Concavity between exact solutions for a linear rotor in an axial field

(a) A linear rotor has H = L² + V with V = −(15/4) cos θ − (9/4) cos²θ, in units of its rotational constant. E₀ is its lowest energy. Enclose E₀ using nearby potentials whose lowest states are known in closed form.
(b) As in (a), with V = −5 cos θ − 4 cos²θ.
(c) As in (a), with V = −(15/2) cos θ − 9 cos²θ.

Bounds, including those on roots, are rounded outwards (lower ones down, upper ones up). Gaps and percentages come from the rounded numbers as printed.

(a) The ground state has no node, so work among functions of θ alone. Here ∇²ψ = ψ″ + ψ′ cot θ, with weight sin θ. With c = cos θ ∈ [−1, 1], V = −9c²/4 − 15c/4.

Let λ be the coefficient of c in V, here −15/4. The lowest level E(λ) is a minimum of linear functions, so it is concave. With φ = e^(3c/2),
  Hφ = [(λ + 3)c − 9/4]φ
  H(cφ) = [(λ + 6)c² − c/4 − 3]φ
  H(c²φ) = [(λ + 9)c³ + 15c²/4 − 6c − 2]φ
At λ = −3N − 3, H keeps polynomials of degree N in c, times φ. The N + 1 eigenfunctions so found have at most N nodes in 0 < θ < π, so they are the lowest.

N = 0, λ = −3: E = −9/4.

N = 1, λ = −6: the matrix [[−9/4, −3], [−3, −1/4]] has the characteristic polynomial E² + 5E/2 − 135/16, with lowest root −5/4 − √10, between −4.4123 and −4.4122.

N = 2, λ = −9: the matrix [[−9/4, −3, −2], [−6, −1/4, −6], [0, −3, 15/4]] has the characteristic polynomial E³ − 5E²/4 − 717E/16 + 3897/64, with lowest root between −6.7397 and −6.7396.

The chord from N = 0 to 1 lies under the curve, so E₀ ≥ (3/4)(−2.25) + (1/4)(−4.4123) ≥ −2.7906. The chord from N = 2 to 1, continued, lies over it: E₀ ≤ (7/4)(−4.4122) − (3/4)(−6.7397) ≤ −2.6665.

A trial state does better. Take ψ = 1 + 2c + 3c²/2, so that ψ′ = (−3c − 2) sin θ. Averaging over the normalized measure, ⟨cⁿ⁺²⟩/⟨cⁿ⟩ = (n + 1)/(n + 3) and odd moments vanish, so ⟨c²⟩ = 1/3, ⟨c⁴⟩ = 1/5 and ⟨c⁶⟩ = 1/7. Then
  norm = ⟨9c⁴/4 + 6c³ + 7c² + 4c + 1⟩ = 9/20 + 7/3 + 1 = 227/60
  kinetic = ⟨−9c⁴ − 12c³ + 5c² + 12c + 4⟩ = −9/5 + 5/3 + 4 = 58/15
  potential = ⟨−81c⁶/16 − 351c⁵/16 − 153c⁴/4 − 141c³/4 − 69c²/4 − 15c/4⟩ = −81/112 − 153/20 − 23/4 = −7909/560
and E₀ ≤ (58/15 − 7909/560)/(227/60) = −17231/6356 < −2.7109.

So −2.7906 ≤ E₀ ≤ −2.7109, a gap of 2.5% of the zero-point energy (3.23). Numerically (uncertified) E₀ ≈ −2.76587. On the same scale the lower bound misses it by 0.77%, and the upper bounds −2.6665 and −2.7109 by 3.1% and 1.7%.

(b) With c = cos θ ∈ [−1, 1], V = −4c² − 5c.

Let λ be the coefficient of c in V, here −5. With φ = e^(2c),
  Hφ = [(λ + 4)c − 4]φ
  H(cφ) = [(λ + 8)c² − 2c − 4]φ
  H(c²φ) = [(λ + 12)c³ + 2c² − 8c − 2]φ
At λ = −4N − 4, H keeps polynomials of degree N in c, times φ.

N = 0, λ = −4: E = −4.

N = 1, λ = −8: the matrix [[−4, −4], [−4, −2]] has the characteristic polynomial E² + 6E − 8, with lowest root −3 − √17, between −7.1232 and −7.1231.

N = 2, λ = −12: the matrix [[−4, −4, −2], [−8, −2, −8], [0, −4, 2]] has the characteristic polynomial E³ + 4E² − 68E − 16, with lowest root between −10.3941 and −10.394.

The chord from N = 0 to 1 lies under the curve, so E₀ ≥ (3/4)(−4) + (1/4)(−7.1232) ≥ −4.7808. The chord from N = 2 to 1, continued, lies over it: E₀ ≤ (7/4)(−7.1231) − (3/4)(−10.3941) ≤ −4.6698.

A rough trial state does no better. Take ψ = 1 + 4c + 4c², so that ψ′ = (−8c − 4) sin θ. Averaging over the normalized measure, ⟨cⁿ⁺²⟩/⟨cⁿ⟩ = (n + 1)/(n + 3) and odd moments vanish, so ⟨c²⟩ = 1/3, ⟨c⁴⟩ = 1/5 and ⟨c⁶⟩ = 1/7. Then
  norm = ⟨16c⁴ + 32c³ + 24c² + 8c + 1⟩ = 16/5 + 8 + 1 = 61/5
  kinetic = ⟨−64c⁴ − 64c³ + 48c² + 64c + 16⟩ = −64/5 + 16 + 16 = 96/5
  potential = ⟨−64c⁶ − 208c⁵ − 256c⁴ − 152c³ − 44c² − 5c⟩ = −64/7 − 256/5 − 44/3 = −7876/105
and E₀ ≤ (96/5 − 7876/105)/(61/5) = −5860/1281 < −4.5745.

So −4.7808 ≤ E₀ ≤ −4.6698, a gap of 2.6% of the zero-point energy (4.24). Numerically (uncertified) E₀ ≈ −4.76017. On the same scale the lower bound misses it by 0.49%, and the upper bounds −4.6698 and −4.5745 by 2.1% and 4.4%.

(c) With c = cos θ ∈ [−1, 1], V = −9c² − 15c/2.

Let λ be the coefficient of c in V, here −15/2. With φ = e^(3c),
  Hφ = [(λ + 6)c − 9]φ
  H(cφ) = [(λ + 12)c² − 7c − 6]φ
  H(c²φ) = [(λ + 18)c³ − 3c² − 12c − 2]φ
At λ = −6N − 6, H keeps polynomials of degree N in c, times φ.

N = 0, λ = −6: E = −9.

N = 1, λ = −12: the matrix [[−9, −6], [−6, −7]] has the characteristic polynomial E² + 16E + 27, with lowest root −8 − √37, between −14.0828 and −14.0827.

N = 2, λ = −18: the matrix [[−9, −6, −2], [−12, −7, −12], [0, −6, −3]] has the characteristic polynomial E³ + 19E² − 33E − 531, with lowest root between −19.2834 and −19.2833.

The chord from N = 0 to 1 lies under the curve, so E₀ ≥ (3/4)(−9) + (1/4)(−14.0828) ≥ −10.2707. The chord from N = 2 to 1, continued, lies over it: E₀ ≤ (7/4)(−14.0827) − (3/4)(−19.2834) ≤ −10.1821.

A rough trial state does no better. Take ψ = 1 + 7c + 8c², so that ψ′ = (−16c − 7) sin θ. Averaging over the normalized measure, ⟨cⁿ⁺²⟩/⟨cⁿ⟩ = (n + 1)/(n + 3) and odd moments vanish, so ⟨c²⟩ = 1/3, ⟨c⁴⟩ = 1/5 and ⟨c⁶⟩ = 1/7. Then
  norm = ⟨64c⁴ + 112c³ + 65c² + 14c + 1⟩ = 64/5 + 65/3 + 1 = 532/15
  kinetic = ⟨−256c⁴ − 224c³ + 207c² + 224c + 49⟩ = −256/5 + 69 + 49 = 334/5
  potential = ⟨−576c⁶ − 1488c⁵ − 1425c⁴ − 1227c³/2 − 114c² − 15c/2⟩ = −576/7 − 285 − 38 = −2837/7
and E₀ ≤ (334/5 − 2837/7)/(532/15) = −35541/3724 < −9.5437.

So −10.2707 ≤ E₀ ≤ −10.1821, a gap of 1.4% of the zero-point energy (6.24). Numerically (uncertified) E₀ ≈ −10.25604. On the same scale the lower bound misses it by 0.23%, and the upper bounds −10.1821 and −9.5437 by 1.2% and 11%.